Making a bootstrap see the offset charge of a circuit of four Josephson junctions on three islands

Superconducting islands 1, 2 and 3 and the ground, 0, are joined by the junctions 1–0, 1–2 (flux phase π), 1–3 and 2–0. A junction of the default area, 1, has capacitance C and Josephson energy 0.25, in units of e²/2C. A further capacitance 2C joins each of 1–2 and 2–3. H = 4(n − g)ᵀc⁻¹(n − g) + V, where c is the capacitance matrix in units of C, nⱼ = −i ∂/∂φⱼ counts Cooper pairs, with no cut-off, the offset charges are g = (0.4, 0.75, 0.75), and
  V = −0.25 cos φ₁ − 0.25 cos φ₂ − 0.25 cos(φ₁ − φ₃) + 0.25 cos(φ₁ − φ₂).
Bound the ground energy E₀.

Bounds, including those on the charging energy, ε and the shift, are rounded outwards (lower ones down, upper ones up). Gaps and percentages come from the printed numbers.

Here c = [5, −3, −1; −3, 6, −2; −1, −2, 3], so the charging energy at g = 0 is 2.24n₁² + 3.52n₁n₂ + 3.84n₁n₃ + 2.24n₂² + 4.16n₂n₃ + 3.36n₃². With the offsets it is 2.24n₁² + 3.52n₁n₂ + 3.84n₁n₃ + 2.24n₂² + 4.16n₂n₃ + 3.36n₃² − 7.312n₁ − 7.888n₂ − 9.696n₃ + 8.0564. With uⱼ = exp(iφⱼ), n − g has the same commutators as n, so squares alone can't prove more than the ground energy at g = 0. But charges are integers, which makes each of these products P nonnegative:
  n₁(n₁ − 1), n₂(n₂ − 1), n₃(n₃ − 1), (n₁ + n₂ − 1)(n₁ + n₂ − 2), (n₁ + n₃ − 1)(n₁ + n₃ − 2), (n₂ + n₃ − 1)(n₂ + n₃ − 2), (n₁ − n₃)(n₁ − n₃ + 1), (n₁ − n₂)(n₁ − n₂ + 1), (n₂ − n₃)(n₂ − n₃ − 1), (n₁ + n₂ + n₃ − 1)(n₁ + n₂ + n₃ − 2)

Subtracting
  0.4n₃(n₃ − 1) + 0.4(n₂ + n₃ − 1)(n₂ + n₃ − 2) + 0.2(n₁ + n₂ + n₃ − 1)(n₁ + n₂ + n₃ − 2)
leaves the charging energy 2.04n₁² + 3.12n₁n₂ + 3.44n₁n₃ + 1.64n₂² + 2.96n₂n₃ + 2.36n₃² − 6.712n₁ − 6.088n₂ − 7.496n₃ + 6.8564, which is at least 0.1759 for all real n. Its offset can only raise the energy, so E₀ ≥ 0.1759 + min ε, where ε is the local energy of any exp F under 2.04n₁² + 3.12n₁n₂ + 3.44n₁n₃ + 1.64n₂² + 2.96n₂n₃ + 2.36n₃² + V. Take
  F = 0.11 cos φ₁ + 0.12 cos φ₂ + 0.21 cos(φ₁ − φ₃) − 0.28 cos(φ₁ − φ₂)
  ∂₁F = −0.11 sin φ₁ − 0.21 sin(φ₁ − φ₃) + 0.28 sin(φ₁ − φ₂)
  ∂₂F = −0.12 sin φ₂ − 0.28 sin(φ₁ − φ₂)
  ∂₃F = 0.21 sin(φ₁ − φ₃)
  ε = −0.06727 − 0.022912 cos φ₁ − 0.038416 cos φ₂ − 0.007392 cos φ₃ + 0.012342 cos 2φ₁ + 0.020592 cos(φ₁ + φ₂) − 0.0484 cos(φ₁ − φ₃) + 0.072608 cos(φ₁ − φ₂) + 0.011808 cos 2φ₂ + 0.014112 cos(φ₂ − φ₃) + 0.007392 cos(2φ₁ − φ₃) − 0.014784 cos(2φ₁ − φ₂) + 0.002016 cos(φ₁ + φ₂ − φ₃) − 0.002016 cos(φ₁ − φ₂ − φ₃) − 0.002688 cos(φ₁ − 2φ₂) + 0.021168 cos(2φ₁ − 2φ₃) − 0.014112 cos(2φ₁ − φ₂ − φ₃) + 0.021952 cos(2φ₁ − 2φ₂)
A sum of squares proves ε ≥ −0.19, so E₀ ≥ −0.0141. On the charge states (−1, 1, 1), (−1, 2, 1), (0, 0, 1), (0, 1, 1), (1, 0, 1), (1, 1, 0),
  H = [2.4244, −0.125, 0.125, −0.125, 0, 0; −0.125, 1.8964, 0, 0.125, 0, 0; 0.125, 0, 1.7204, −0.125, −0.125, 0; −0.125, 0.125, −0.125, 0.2324, 0.125, −0.125; 0, 0, −0.125, 0.125, 0.4884, 0; 0, 0, 0, −0.125, 0, 0.8564],
and the vector (0.05, −0.07, 0.05, 1, −0.35, 0.18) gives E₀ ≤ 0.147.

Level L imposes ⟨O†O⟩ ≥ 0 on products of up to L of V's exponentials, or up to L − 1 and one charge, and ⟨O†PO⟩ ≥ 0 on products of up to L − 1. The duals are checked exactly. The gap is the distance to the best upper bound, relative to the shift E₀(g) − E₀(0) ≈ 0.199.

L | free moments | lower bound without P | with P | gap | seconds
1 | 38 | −0.13 | 0.02 | 0.55 | 0.07
2 | 340 | −0.0698 | 0.1280 | 0.0085 | 9

A trial state with all |nⱼ| ≤ 9 gives E₀ ≤ 0.1297. At g = 0, the last bound without P and a similar trial state put E₀(0) in [−0.0698, −0.0693], so the shift lies in [0.1973, 0.1995]. At level 2 the heaviest term with P is about 0.61 O†PO, with P = n₃(n₃ − 1) and O ≈ 1 + 0.1u₁u₂⁻¹ − 0.2u₁⁻¹u₂ − 0.1u₁⁻¹u₃, rounded to tenths and without any smaller terms.

kept at level 2 (selected cases) | lower bound | part of the full gain
no P | −0.0698 | 0%
only ⟨P⟩ ≥ 0 | 0.0894 | 80.5%
only single islands' P | 0.1109 | 91.4%
only P = n₁(n₁ − 1) | 0.0338 | 52.4%
only P = n₂(n₂ − 1) | −0.0320 | 19.1%
only P = n₃(n₃ − 1) | 0.0102 | 40.4%
only P = (n₁ + n₂ − 1)(n₁ + n₂ − 2) | −0.0525 | 8.7%
only P = (n₁ + n₃ − 1)(n₁ + n₃ − 2) | −0.0562 | 6.9%
only P = (n₂ + n₃ − 1)(n₂ + n₃ − 2) | 0.0546 | 62.9%
only P = (n₁ + n₂ + n₃ − 1)(n₁ + n₂ + n₃ − 2) | −0.0504 | 9.8%
everything | 0.1280 | 100%

The last optimum without P has ⟨n⟩ = g, and its least ⟨P⟩ is ⟨(n₂ + n₃ − 1)(n₂ + n₃ − 2)⟩ = −0.21, which no integer charge allows.

As the first offset varies, with the products P shifted to follow it:

g₁ | E₀, from level 2 and a trial state
0 | [0.4742, 0.4765]
0.2 | [0.2379, 0.2394]
0.6 | [0.1675, 0.1691]
0.8 | [0.3197, 0.3216]